The anatomy of a DQG certificate for singlet p-benzyne (C₆H₄), (6e, 6o)

The model geometry, chosen for the singlet, is planar D2h, with these bond lengths in Å: C1–C2, C1–C6, C3–C4, C4–C5 1.34; C2–C3, C5–C6 1.45; C2–H1, C3–H2, C5–H3, C6–H4 1.08. Angles: C6–C1–C2 124°, H1–C2–C1 126°. H is the Coulomb Hamiltonian of 6 electrons in the 6 natural orbitals of a ¹Ag CASSCF/cc-pVDZ solution, with 17 inner orbitals (5 ag, 3 b₃g, 5 b₁u, 4 b₂u) kept full. This finite model is defined by its integrals in double precision, and its lower bounds say nothing about the continuum.

Orbitals (D2h labels; main atomic weights):
1 (b₃u): π(C–C); C2/C3/C5/C6 2p 66%, C1/C4 2p 34%
2 (b₂g): π(C–C); C1/C4 2p 61%, C2/C3/C5/C6 2p 38%
3 (b₁g): π(C2–C3, C5–C6); C2/C3/C5/C6 2p 99%
4 (au): π*(C2–C3, C5–C6); C2/C3/C5/C6 2p 99%
5 (b₃u): π*(C–C); C1/C4 2p 66%, C2/C3/C5/C6 2p 33%
6 (b₂g): π*(C–C); C2/C3/C5/C6 2p 62%, C1/C4 2p 38%

The determinant Φ with occupations |222000⟩ lies at −229.2886 hartree. E is H's lowest singlet eigenvalue, in millihartree (mEh) from there, and −E will be called the correlation energy. Which spin and symmetry blocks of the D, Q and G conditions carry the lower bound, and which squares hold its slack?

Energy bounds are rounded outwards (lower ones down, upper ones up). The gaps and percentages that follow come from the printed numbers, except the channels' shares in Φ and Ψ, which are rounded to add up to 100%.

⟨H⟩ is linear in the one- and two-electron density matrices (the moments), so its minimum under conditions that every state obeys is a lower bound, here certified in interval arithmetic. The minimizing moments are called the optimum. With annihilators a, occupations n = a†a and their total N, ⟨B†B⟩ ≥ 0 for any linear combination B of monomials aa (D), a†a† (Q) or a†a (G). For aaa (T1) or a†aa (T2), the three-electron terms cancel in ⟨B†B + BB†⟩ ≥ 0. T2′ is ⟨B†B + CC†⟩ ≥ 0, where C is of type a†aa and B adds single annihilators to it. The moments are spin-invariant, and obey the sum rules ⟨X(N − 6)⟩ = ⟨XS_z⟩ = 0 for X = 1 or a†a. So the 6 electrons form 6 singlet and 9 triplet pairs, as do the 6 holes. The singlet operators are P(p,q) = (a_p↑a_q↓ + a_q↑a_p↓)/√2, P(p,p) = a_p↑a_p↓ and C(p,q) = (a†_p↑a_q↑ + a†_p↓a_q↓)/√2, and the triplets are represented by R(p,q) = a_p↑a_q↑ and M(p,q) = a†_p↑a_q↓. Each condition thus splits into a singlet and a triplet channel, which are matrices with a row for each operator.

Full CI (52 ¹Ag functions) gives a state Ψ with the leading weights |222000⟩ 0.890, |211110⟩ 0.031, |220200⟩ 0.027, |202020⟩ 0.014, |121101⟩ 0.013, |112011⟩ 0.011 and occupations 1.963, 1.917, 1.892, 0.112, 0.081, 0.034. Ψ proves E ≤ −73.611 and is numerically exact, so a lower bound's gap to that is its own slack. DQG gives E ≥ −85.27 in 0.04 s, a gap of 11.659 mEh, or 16% of the correlation energy.

The multipliers found write H − L = Σ w B†B, with L the bound and w ≥ 0 in mEh, up to the sum rules and the spin average. So in Φ the squares add up to −L = 85.27 mEh. These are the largest, with the leading terms of each normalized B (all such details are uncertified).
block | terms of B that annihilate Φ | its other terms | w | ⟨B†B⟩ in Φ | product
G triplet B₁u | 0.73 M(1,6) − 0.54 M(2,5) + 0.33 M(3,4) + … | −0.17 M(4,3) + 0.15 M(5,2) − 0.08 M(6,1) | 342 | 0.057 | 19.5
G singlet B₂u | 0.49 C(2,4) − 0.45 C(3,5) + 0.45 C(4,6) + … | 0.12 C(4,2) − 0.12 C(5,3) | 501 | 0.028 | 14.0
G singlet B₁u | 0.48 C(3,4) − 0.46 C(5,6) + 0.45 C(1,2) + … | 0.12 C(4,3) + 0.09 C(5,2) | 484 | 0.021 | 10.2
Q singlet Ag | 0.61 P†(1,1) + 0.55 P†(2,2) + 0.51 P†(3,3) + … | 0.16 P†(4,4) + 0.13 P†(5,5) + 0.08 P†(6,6) | 190 | 0.049 | 9.31
That is 62% of the sum.

In Ψ they add up to the gap, and the bound would be exact if every B annihilated Ψ. These are the largest there.
block | terms of B that annihilate Φ | its other terms | w | ⟨B†B⟩ in Ψ | product
G singlet B₁u | 0.48 C(3,4) − 0.46 C(5,6) + 0.45 C(1,2) + … | 0.12 C(4,3) + 0.09 C(5,2) | 484 | 0.0020 | 0.968
G singlet B₂u | 0.49 C(2,4) − 0.45 C(3,5) + 0.45 C(4,6) + … | 0.12 C(4,2) − 0.12 C(5,3) | 501 | 0.0019 | 0.952
G triplet B₂u | 0.66 M(4,6) − 0.62 M(1,3) − 0.31 M(3,1) + … | none above 0.01 | 158 | 0.0057 | 0.901
Q triplet B₁u | 0.61 R†(3,4) + 0.57 R†(1,6) − 0.56 R†(2,5) + … | none above 0.01 | 245 | 0.0036 | 0.882
That is 32% of the sum.

Each channel's share of those two sums, over all its squares before rounding, and the bound without it:
channel | rows | in Φ | in Ψ | E ≥ without it | factor on the gap
D singlet | 21 | 16% | 13% | −89.47 | ×1.36
D triplet | 15 | < 1% | < 1% | −85.27 | ×1.00
Q singlet | 21 | 16% | 8% | −88.76 | ×1.30
Q triplet | 15 | < 1% | 7% | −85.28 | ×1.00
G singlet | 36 | 36% | 29% | −203.3 | ×11.1
G triplet | 36 | 32% | 43% | −97.0 | ×2.01

Without the G singlet, the optimum violates G, for example on orbitals 1, 2 [π(C–C)] and 5, 6 [π*(C–C)]. Take B₁ = a†₁↑a₂↑ and B₂ = a†₅↓a₆↓.
rounded mean of | Ψ | optimum
B₁†B₁ = (1−n₁↑)n₂↑ = n₂↑ − n₁↑n₂↑ | 0.017 | 0.039
B₂†B₂ = (1−n₅↓)n₆↓ = n₆↓ − n₅↓n₆↓ | 0.016 | 0.035
B₁†B₂ = a†₂↑a₁↑a†₅↓a₆↓ = a†₂↑a†₅↓a₆↓a₁↑ | 0.004 | 0.140
In the last column the cross term's size exceeds the Cauchy–Schwarz limit √(0.039×0.035) = 0.037. For B = B₁ − B₂, ⟨B†B⟩ = 0.039 + 0.035 − 2×0.140 = −0.206, against 0.025 in Ψ.

Without the G triplet, the optimum violates G, for example on orbitals 1, 2 [π(C–C)]. Take B₁ = a†₂↑a₁↓ and B₂ = a†₁↑a₂↓.
rounded mean of | Ψ | optimum
B₁†B₁ = n₁↓(1−n₂↑) = n₁↓ − n₁↓n₂↑ | 0.035 | 0.031
B₂†B₂ = (1−n₁↑)n₂↓ = n₂↓ − n₁↑n₂↓ | 0.012 | 0.002
B₁†B₂ = a†₁↓a₂↑a†₁↑a₂↓ = −a†₁↑a†₁↓a₂↓a₂↑ | −0.008 | −0.014
In the last column the cross term's size exceeds the Cauchy–Schwarz limit √(0.031×0.002) = 0.008. For B = B₁ + 2B₂, ⟨B†B⟩ = 0.031 + 4×0.002 − 4×0.014 = −0.017, against 0.051 in Ψ.

Without the D singlet, the optimum violates D, for example on orbitals 3 [π(C2–C3, C5–C6)], 4 [π*(C2–C3, C5–C6)] and 5 [π*(C–C)]. Take B₁ = a₃↓a₃↑, B₂ = a₄↓a₄↑ and B₃ = a₅↓a₅↑.
rounded mean of | Ψ | optimum
B₁†B₁ = n₃↑n₃↓ | 0.923 | 0.929
B₂†B₂ = n₄↑n₄↓ | 0.034 | 0.031
B₃†B₃ = n₅↑n₅↓ | 0.019 | 0.015
B₁†B₂ = a†₃↑a†₃↓a₄↓a₄↑ | −0.164 | −0.161
B₁†B₃ = a†₃↑a†₃↓a₅↓a₅↑ | −0.032 | −0.068
B₂†B₃ = a†₄↑a†₄↓a₅↓a₅↑ | 0.012 | −0.005
For B = B₁ + 4B₂ + 3B₃, the last column gives ⟨B†B⟩ = 0.929 + 16×0.031 + 9×0.015 − 8×0.161 − 6×0.068 − 24×0.005 = −0.256, against 0.422 in Ψ.

Without the Q singlet, the optimum violates Q, for example on orbitals 2 [π(C–C)], 3 [π(C2–C3, C5–C6)] and 4 [π*(C2–C3, C5–C6)]. Take B₁ = a†₄↑a†₄↓, B₂ = a†₃↑a†₃↓ and B₃ = a†₂↑a†₂↓.
rounded mean of | Ψ | optimum
B₁†B₁ = (1−n₄↑)(1−n₄↓) = 1 − n₄↑ − n₄↓ + n₄↑n₄↓ | 0.921 | 0.924
B₂†B₂ = (1−n₃↑)(1−n₃↓) = 1 − n₃↑ − n₃↓ + n₃↑n₃↓ | 0.032 | 0.030
B₃†B₃ = (1−n₂↑)(1−n₂↓) = 1 − n₂↑ − n₂↓ + n₂↑n₂↓ | 0.019 | 0.019
B₁†B₂ = a₄↓a₄↑a†₃↑a†₃↓ = a†₃↑a†₃↓a₄↓a₄↑ | −0.164 | −0.162
B₁†B₃ = a₄↓a₄↑a†₂↑a†₂↓ = a†₂↑a†₂↓a₄↓a₄↑ | −0.045 | −0.080
B₂†B₃ = a₃↓a₃↑a†₂↑a†₂↓ = a†₂↑a†₂↓a₃↓a₃↑ | 0.012 | −0.008
For B = B₁ + 4B₂ + 3B₃, the last column gives ⟨B†B⟩ = 0.924 + 16×0.030 + 9×0.019 − 8×0.162 − 6×0.080 − 24×0.008 = −0.393, against 0.310 in Ψ.

Dropping a single symmetry block of G gives these lower bounds, and factors on the gap.
symmetry | rows | singlet | triplet
Ag | 10 | −86.81 (×1.13) | −87.04 (×1.15)
B₃g | 8 | −87.09 (×1.16) | −86.80 (×1.13)
B₁u | 10 | −138.6 (×5.57) | −95.5 (×1.88)
B₂u | 8 | −136.9 (×5.43) | −85.86 (×1.05)

Adding three-index channels to DQG, one at a time:
added | rows | E ≥ | gap closed | seconds
T1 doublet | 70 | −76.38 | 76% | 0.05
T1 quartet | 20 | −82.63 | 23% | 0.04
T2′ doublet | 222 | −74.077 | 96% | 0.2
T2′ quartet | 90 | −77.98 | 63% | 0.05
all four | 402 | −74.077 | 96% | 0.2